Sharing out the kinetic energy in He₃H₂⁷⁺ as a piece of the triangular lattice

Nuclei 1–5, of charges 2, 2, 1, 2, 1, are fixed in the xy plane at (0,1), (0,3), (1,0), (1,2) and (1,4), with x in units of 0.6 and y in units of 0.6√3. An electron in ℝ³, at distances r₁, …, r₅ from them, has H = −½Δ − 2/r₁ − 2/r₂ − 1/r₃ − 2/r₄ − 1/r₅ in atomic units. How well do fragments of fewer than 5 nuclei bound its ground energy E from below?

Bounds are rounded outwards (lower ones down, upper ones up). Gaps, and the percentages of them closed, come from the printed bounds.

The point group C₂v makes the sites within {1,2} and {3,5} equivalent. The distances are
site | to 1 | to 2 | to 3 | to 4 | to 5
1 | 0 | 2.08 | 1.2 | 1.2 | 3.17
3 | 1.2 | 3.17 | 0 | 2.08 | 4.16
4 | 1.2 | 1.2 | 2.08 | 0 | 2.08

If H is an average of Hamiltonians with charges on fewer sites, E is at least the average of their ground energies, since H's ground state is a trial state for each of these fragments. If each fragment's weight is shared among its images under C₂v, it's enough to match the total charges 4 on {1,2}, 2 on {3,5} and 2 on {4}. Single atoms do best with charge 8 each and the weights 1/2, 1/4 and 1/4, which gives E ≥ −32. For more sites, a search with linear programs picks weights, and charges in steps of 0.5. Beyond pairs it skips some sets of sites, favouring the most spread out. Pairs are certified in spheroidal coordinates, larger fragments by Birman–Schwinger.

With nearest-neighbour pairs:
−½Δ − 4/r₁ − 4/r₃ (sites 1.2 apart) ≥ −11.79, weight 1/2
−½Δ − 4/r₁ − 4/r₄ (sites 1.2 apart) ≥ −11.79, weight 1/2
The charges add up: (1/2)(4) + (1/2)(4) = 4 on {1,2}; (1/2)(4) = 2 on {3,5}; (1/2)(4) = 2 on {4}. So E ≥ −(1/2)(11.79) − (1/2)(11.79) ≥ −11.79.

With all pairs:
−½Δ − 4/r₁ − 4/r₂ (sites 2.08 apart) ≥ −9.96, weight 1/2
−½Δ − 4/r₃ − 4/r₄ (sites 2.08 apart) ≥ −9.96, weight 1/2
The charges add up: (1/2)(8) = 4 on {1,2}; (1/2)(4) = 2 on {3,5}; (1/2)(4) = 2 on {4}. So E ≥ −(1/2)(9.96) − (1/2)(9.96) ≥ −9.96.

With triples:
−½Δ − 2/r₁ − 2.5/r₂ − 2/r₃ (sites 2.08, 1.2, 3.17 apart) ≥ −5.10, weight 9/95
−½Δ − 2.5/r₁ − 3/r₂ − 2.5/r₃ ≥ −6.95, weight 2/19
−½Δ − 3/r₁ − 3/r₂ − 2.5/r₄ (sites 2.08, 1.2, 1.2 apart) ≥ −8.76, weight 27/95
−½Δ − 2.5/r₁ − 2.5/r₄ − 3/r₅ (sites 1.2, 3.17, 2.08 apart) ≥ −6.95, weight 49/95
The charges add up: (9/95)(4.5) + (2/19)(5.5) + (27/95)(6) + (49/95)(2.5) = 4 on {1,2}; (9/95)(2) + (2/19)(2.5) + (49/95)(3) = 2 on {3,5}; (27/95)(2.5) + (49/95)(2.5) = 2 on {4}. So E ≥ −(9/95)(5.10) − (2/19)(6.95) − (27/95)(8.76) − (49/95)(6.95) ≥ −7.29.

With quadruples:
−½Δ − 1.5/r₁ − 2/r₂ − 2/r₃ − 2/r₄ (sites 2.08, 1.2, 1.2, 3.17, 1.2, 2.08 apart) ≥ −6.11, weight 1/2
−½Δ − 2/r₁ − 2.5/r₂ − 2/r₃ − 2/r₄ ≥ −7.17, weight 1/2
The charges add up: (1/2)(3.5) + (1/2)(4.5) = 4 on {1,2}; (1/2)(2) + (1/2)(2) = 2 on {3,5}; (1/2)(2) + (1/2)(2) = 2 on {4}. So E ≥ −(1/2)(6.11) − (1/2)(7.17) ≥ −6.64.

All 5 nuclei together, with 13 Sturmian shells each, give −6.587 ≤ E ≤ −6.562 in 2.7 s. Gaps are measured from −6.562.
fragments | site sets tried | lower | gap/(−E) | previous gap closed | added time
atoms | 3 | −32 | 388% | – | –
nearest-neighbour pairs | 2 | −11.79 | 80% | 79% | 0.1 s
all pairs | 6 | −9.96 | 52% | 35% | 0.3 s
triples | 5 | −7.29 | 11% | 79% | 26 s
quadruples | 3 | −6.64 | 1.2% | 89% | 15 s
About 27% of the last gap is slack in the fragments' own floors, judging by uncertified energies.

By weight, the chosen pairs are 2.08 apart, against 2.15 over all 10 pairs. Searching again without one pair and its equivalents takes −9.96 to −10.53 for {1,2} and −10.53 for {3,4}. The pair bound lets each fragment choose its own state, with these uncertified moments:
state | ⟨−½Δ⟩ | ⟨1/r⟩ at 1,2 | ⟨1/r⟩ at 3,5 | ⟨1/r⟩ at 4
{1,2}, charges 4, 4 | 7.83 | 2.22 | – | –
{3,4}, charges 4, 4 | 7.83 | – | 2.22 | 2.22
all 5 | 2.1 | 1.05 | 0.508 | 1.75
On average they pay 7.83 of kinetic energy for 17.8 of attraction, where the real state pays 2.1 for 8.7.

The nuclei repel by at least 15.34, so the −11.79 from nearest-neighbour pairs, unlike the atoms' bound, puts this geometry above −2, the energy of He⁺ and 4 distant bare nuclei.